A relativistic kinetic energy with a cubic-plus-quartic potential in three dimensions

(a) A particle in three dimensions has H = √(p² + M²) + V with M = 0 and V = 2r⁴ + r³/4 (ħ = c = 1). Enclose its lowest energy E₀ with angular momentum ℓ = 1.
(b) As in (a), with M = 1.
(c) As in (a), with M = 2.

Bounds are rounded outwards (lower ones down, upper ones up), and Kato's constant is rounded down. Gaps and percentages come from the rounded numbers as printed.

(a) Writing ψ = rYf(r), with Y a spherical harmonic, makes f a radial function in 5 dimensions, on which |p| acts as it does there. As e^(−t|p|) preserves positivity, Barta's |p| ≥ (|p|φ)/φ holds for φ > 0. On the Poisson kernel b(b² + r²)^(−3), and on its integral over b, |p| acts as −∂/∂b.

Kato's inequality has the constant π/2 > 25/16 here, so |p| ≥ (25/16)/r. With U = V + (25/16)/r,
  r(U − 11/4) = 2r⁵ + r⁴/4 − 11r/4 + 25/16 = r(r − 2/3)²(2r² + 35r/12 + 3) + (73/27)(r − 441/584)² + 97/4672 ≥ 0
so E₀ ≥ 11/4 = 2.75.

φ = (4/9 + r²)^(−2) gives |p| ≥ (8/3)/(4/9 + r²). With U = V + (8/3)/(4/9 + r²),
  (9r² + 4)(U − 10/3) = 18r⁶ + 9r⁵/4 + 8r⁴ + r³ − 30r² + 32/3 = (r − 3/4)²(18r⁴ + 117r³/4 + 167r²/4 + 3019r/64 + 2179/128) + (1/4)(r − 2)² + r/1024 + 559/6144 ≥ 0
so E₀ ≥ 10/3 > 3.33.

φ = (1 + r²)^(−3) gives |p| ≥ (5 − r²)/(1 + r²). With U = V + (5 − r²)/(1 + r²),
  (r² + 1)(U − 71/20) = 2r⁶ + r⁵/4 + 2r⁴ + r³/4 − 91r²/20 + 29/20 = (r − 3/4)²(2r⁴ + 13r³/4 + 764r²/135 + 928r/135 + 116/45) + 49r⁴/540 + 317r³/8640 ≥ 0
so E₀ ≥ 71/20 = 3.55.

Upper bound. The state f = e^(−a²r²/2) has ⟨H⟩ = 8a/(3√π) + 35/(2a⁴) + 2/(√π·a³). That is least near a = 2.20, and a = 7/3 gives E₀ ≤ 56/(9√π) + 405/686 + 54/(343√π) < 4.19.

So 3.55 ≤ E₀ ≤ 4.19, a gap of 15% of the height above M + min V (4.16). Numerically (uncertified) E₀ ≈ 4.155. On the same scale the lower bounds 2.75, 3.33 and 3.55 miss it by 34%, 20% and 15%, and the upper by 0.84%.

(b) By Cauchy–Schwarz, √(p² + M²) ≥ k|p| + M√(1 − k²) for 0 ≤ k ≤ 1.

Kato's inequality has the constant π/2 > 25/16 here, so |p| ≥ (25/16)/r. With k = 12/13 and U = V + (12/13)((25/16)/r),
  r(U − 13/5) = 2r⁵ + r⁴/4 − 13r/5 + 75/52 = r(r − 2/3)²(2r² + 35r/12 + 3) + (73/27)(r − 531/730)² + 279/23725 ≥ 0
so E₀ ≥ 13/5 + 5/13 = 194/65 > 2.98.

φ = (9/16 + r²)^(−2) gives |p| ≥ 3/(9/16 + r²). With k = 12/13 and U = V + (12/13)(3/(9/16 + r²)),
  (16r² + 9)(U − 1299/416) = 32r⁶ + 4r⁵ + 18r⁴ + 9r³/4 − 1299r²/26 + 6741/416 = (r − 3/4)²(32r⁴ + 52r³ + 78r² + 90r + 246/13) + (2313/104)(r − 1/2)² ≥ 0
so E₀ ≥ 1299/416 + 5/13 = 1459/416 > 3.50.

φ = (81/100 + r²)^(−3) gives |p| ≥ (9/2 − 10r²/9)/(81/100 + r²). With k = 24/25 and U = V + (24/25)((9/2 − 10r²/9)/(81/100 + r²)),
  (100r² + 81)(U − 137/40) = 200r⁶ + 25r⁵ + 162r⁴ + 81r³/4 − 2695r²/6 + 6183/40 = r(r − 3/4)²(200r³ + 325r² + 537r + 10287/16) + (20465/96)(r − 17/20)² + 575r/768 + 4259/7680 ≥ 0
so E₀ ≥ 137/40 + 7/25 = 741/200 > 3.70.

Upper bound. The state f = e^(−a²r²/2) has ⟨H⟩ ≤ √(5a²/2 + 1) + 35/(2a⁴) + 2/(√π·a³), by concavity of the root. That is least near a = 2.20, and a = 7/3 gives E₀ ≤ √526/6 + 405/686 + 54/(343√π) < 4.51.

So 3.70 ≤ E₀ ≤ 4.51, a gap of 24% of the height above M + min V (3.32). Numerically (uncertified) E₀ ≈ 4.318. On the same scale the lower bounds 2.98, 3.50 and 3.70 miss it by 40%, 25% and 19%, and the upper by 5.8%.

(c) Kato's inequality has the constant π/2 > 25/16 here, so |p| ≥ (25/16)/r. With k = 4/5 and U = V + (4/5)((25/16)/r),
  r(U − 7/3) = 2r⁵ + r⁴/4 − 7r/3 + 5/4 = (r − 2/3)²(2r³ + 35r²/12 + 3r + 18/7) + (25/189)(r − 9/10)² ≥ 0
so E₀ ≥ 7/3 + 6/5 = 53/15 > 3.53.

φ = (25/36 + r²)^(−2) gives |p| ≥ (10/3)/(25/36 + r²). With k = 4/5 and U = V + (4/5)((10/3)/(25/36 + r²)),
  (36r² + 25)(U − 11/4) = 72r⁶ + 9r⁵ + 50r⁴ + 25r³/4 − 99r² + 109/4 = (r − 2/3)²(72r⁴ + 105r³ + 158r² + 681r/4 + 520/9) + 37r/27 + 509/324 ≥ 0
so E₀ ≥ 11/4 + 6/5 = 79/20 = 3.95.

φ = (1 + r²)^(−3) gives |p| ≥ (5 − r²)/(1 + r²). With k = 4/5 and U = V + (4/5)((5 − r²)/(1 + r²)),
  (r² + 1)(U − 59/20) = 2r⁶ + r⁵/4 + 2r⁴ + r³/4 − 15r²/4 + 21/20 = (r − 2/3)²(2r⁴ + 35r³/12 + 5r² + 607r/108 + 169/324) + (r − 73/81)² + 781/131220 ≥ 0
so E₀ ≥ 59/20 + 6/5 = 83/20 = 4.15.

Upper bound. The state f = e^(−a²r²/2) has ⟨H⟩ ≤ √(5a²/2 + 4) + 35/(2a⁴) + 2/(√π·a³), by concavity of the root. That is least near a = 2.24, and a = 7/3 gives E₀ ≤ √634/6 + 405/686 + 54/(343√π) < 4.88.

So 4.15 ≤ E₀ ≤ 4.88, a gap of 27% of the height above M + min V (2.75). Numerically (uncertified) E₀ ≈ 4.746. On the same scale the lower bounds 3.53, 3.95 and 4.15 miss it by 44%, 29% and 22%, and the upper by 4.9%.